A particle in a wavy disc with the harmonics 1 and 4

A hard wall follows (0.8ρ cos t, ρ sin t), with ρ = 1 + 0.15 cos t − 0.1 cos 4t. Bound the lowest eigenvalue λ of the continuum −∇² inside.

Bounds, including those on the sums u and v, are rounded outwards (lower ones down, upper ones up). Percentages come from the printed bounds.

The area is 0.813π, so Faber–Krahn gives λ ≥ 7.113. In polar coordinates, these two sums solve −∇²ψ = k²ψ exactly, for k = 2.67 and 2.85:

u = J₀(2.67r) + 0.35 J₁(2.67r) cos θ − 0.41 J₂(2.67r) cos 2θ − 0.08 J₃(2.67r) cos 3θ − 1.8 J₄(2.67r) cos 4θ
v = J₀(2.85r) + 0.42 J₁(2.85r) cos θ − 0.4 J₂(2.85r) cos 2θ + 0.18 J₃(2.85r) cos 3θ − 1.5 J₄(2.85r) cos 4θ

Along the part of the wall that symmetry doesn't repeat, with each term rounded to three decimals and left out if that gives zero:

t | r, θ | u on the wall | v on the wall
0° | 0.840, 0.0° | 0.087 + 0.192 − 0.165 − 0.014 − 0.092 = 0.008 | 0.006 + 0.219 − 0.172 + 0.035 − 0.096 = −0.008
15° | 0.892, 18.5° | 0.012 + 0.174 − 0.140 − 0.009 − 0.031 = 0.006 | −0.069 + 0.194 − 0.144 + 0.023 − 0.032 = −0.028
30° | 1.008, 35.8° | −0.139 + 0.126 − 0.061 + 0.006 + 0.136 = 0.068 | −0.214 + 0.131 − 0.061 − 0.015 + 0.139 = −0.020
45° | 1.092, 51.3° | −0.230 + 0.081 + 0.044 + 0.021 + 0.197 = 0.113 | −0.296 + 0.078 + 0.043 − 0.053 + 0.200 = −0.028
60° | 1.073, 65.2° | −0.211 + 0.057 + 0.128 + 0.022 + 0.033 = 0.029 | −0.279 + 0.056 + 0.126 − 0.055 + 0.033 = −0.119
75° | 0.977, 77.9° | −0.101 + 0.034 + 0.172 + 0.011 − 0.101 = 0.015 | −0.178 + 0.037 + 0.174 − 0.029 − 0.104 = −0.100
90° | 0.900, 90.0° | 0.001 + 0.177 − 0.116 = 0.062 | −0.080 + 0.182 − 0.121 = −0.019
105° | 0.900, 102.1° | 0.001 − 0.038 + 0.161 − 0.009 − 0.077 = 0.038 | −0.080 − 0.042 + 0.166 + 0.024 − 0.080 = −0.012
120° | 0.930, 114.8° | −0.040 − 0.074 + 0.118 − 0.016 + 0.021 = 0.009 | −0.120 − 0.080 + 0.121 + 0.042 + 0.021 = −0.016
135° | 0.900, 128.7° | 0.001 − 0.114 + 0.039 − 0.014 + 0.105 = 0.017 | −0.080 − 0.126 + 0.040 + 0.037 + 0.109 = −0.020
150° | 0.786, 144.2° | 0.167 − 0.161 − 0.048 − 0.003 + 0.058 = 0.013 | 0.088 − 0.187 − 0.051 + 0.009 + 0.061 = −0.080
165° | 0.656, 161.5° | 0.368 − 0.193 − 0.096 + 0.004 − 0.010 = 0.073 | 0.299 − 0.232 − 0.103 − 0.011 − 0.011 = −0.058
180° | 0.600, 180.0° | 0.454 − 0.200 − 0.106 + 0.006 − 0.027 = 0.127 | 0.392 − 0.243 − 0.114 − 0.016 − 0.029 = −0.010

A fine grid with a bound on the second derivative proves u ≥ 0.0040 and v ≤ −0.0065 on the whole wall. As v(0) = 1, a nodal domain of v lies inside, so λ ≤ 2.85² = 8.1225. If u were negative somewhere inside, that nodal domain would have the level 2.67², and so by Faber–Krahn an area of at least 0.8112π. For r ≤ 0.1, |Jₘ(x)| ≤ (x/2)ᵐ/m! gives u ≥ J₀(0.267) − 0.051 > 0. The remaining area 0.803π is too small. So u is positive, and by Barta λ ≥ 2.67² = 7.1289. Linear programs for the coefficients, which must leave a margin for the gaps in the grid, give:

highest order | lower | upper | gap/upper | time
0 | 4.7 | 16.1 | 71% | 0.2 s
1 | 5.6 | 10.9 | 49% | 0.2 s
2 | 6.16 | 9.07 | 32% | 0.2 s
4 | 7.20 | 8.02 | 10% | 0.3 s
7 | 7.41 | 7.85 | 5.6% | 0.4 s
11 | 7.56 | 7.70 | 1.8% | 0.6 s
17 | 7.598 | 7.659 | 0.80% | 0.9 s

The best lower bound, 7.598, beats Faber–Krahn by 6.8%.